An image state outside a dielectric in a parallel magnetic field

The image charge is 0.5, so v = 0.125/z. In atomic units H = −½ d²/dz² + V on the continuum z > 0, with a hard wall at 0 and V = −v + 0.000002z², for B = 0.002 and an orbit centred on the wall. Enclose E, the third level.

Bounds are rounded outwards (lower ones down, upper ones up), and coefficients so as to lower each tangent and raise the parabola; even an exact value may get a small safety margin. Gaps and percentages come from the printed numbers.

Since V ≥ −0.125/z, the Coulomb level with two nodes, n = 3, gives E ≥ −0.125²/(2·3²) = −1/1152. V is convex in 1/z, so it lies above its tangent at z = 33, 0.006533 − 0.2688/z. Hence E ≥ 0.006533 − 0.2688²/(2·3²) ≥ 0.002518. V is concave in z², so it lies below the parabola −0.003826 + 0.000002532z² that touches at z = 49. Its frequency is ω = √0.000005064, so E ≤ −0.003826 + 5.5ω ≤ 0.008551.

Some values, each from the unrounded v:
z | V | tangent | parabola
1 | −0.125 | −0.262 | −0.00382
4 | −0.0312 | −0.0607 | −0.00379
10 | −0.0123 | −0.0203 | −0.00357
20 | −0.00545 | −0.00691 | −0.00281
30 | −0.00237 | −0.00243 | −0.00155
40 | 7.50e-5 | −1.87e-4 | 2.25e-4
60 | 0.00512 | 0.00205 | 0.00529
100 | 0.0188 | 0.00385 | 0.0215
200 | 0.0794 | 0.00519 | 0.0975

Temple's E ≥ ⟨H⟩ − variance/(ρ − ⟨H⟩) needs a floor ρ under all but three levels. The tangent at z = 40, with n = 4, gives 0.009599 − 0.3811²/(2·4²) ≥ 0.00506, which is below E. Counting nodes in a staircase below V gives ρ = 0.01026.

Lehmann's and Ritz's bounds from z (1 + (α − 0.125)z)exp(−αz), with a geometric sequence of α chosen afresh in each row. The moments (uncertified) are Ritz's, and the variance is that of the mixture with the highest Temple bound. Gaps are relative to the last ⟨v⟩.
functions | first α | ratio | ⟨z⟩ | ⟨v⟩ | variance | lower | upper | gap/⟨v⟩ | seconds, given the α
3 | 0.089 | 1.2 | 49.7 | 0.00529 | 9.1e-6 | 0.0041 | 0.0069 | 0.53 | 0.02
4 | 0.1 | 1.2 | 46.2 | 0.00514 | 3.4e-6 | 0.00544 | 0.00631 | 0.17 | 0.03
5 | 0.08 | 1.2 | 40.8 | 0.00567 | 2.7e-6 | 0.00551 | 0.00611 | 0.11 | 0.03
7 | 0.08 | 1.2 | 42.3 | 0.00534 | 3.0e-7 | 0.005911 | 0.005968 | 0.011 | 0.04
10 | 0.06 | 1.2 | 42.7 | 0.00524 | 1.5e-7 | 0.005945 | 0.005959 | 0.0027 | 0.06
14 | 0.09 | 1.2 | 42.6 | 0.00524 | 9.9e-9 | 0.0059538 | 0.0059557 | 3.6e-4 | 0.07
19 | 0.04 | 1.2 | 42.6 | 0.00524 | 7.2e-10 | 0.00595529 | 0.00595545 | 3.1e-5 | 0.09

So 0.00595529 ≤ E ≤ 0.00595545. Half of the variance comes from z < 74 with three functions, and from z < 57 with 19. Relative to ⟨v⟩, the earlier lower bounds fall short of the best upper one by 130% (Coulomb) and 66% (tangent).

Some low levels:
level | tangent | parabola | lower | upper
1 | −0.0077 | −0.00289 | −0.0074547 | −0.0074546
2 | −0.000599 | 0.003835 | 0.0009534 | 0.0009535
3 | 0.002518 | 0.008551 | 0.0059552 | 0.0059555
4 | 0.00506 | 0.012927 | 0.010474 | 0.010492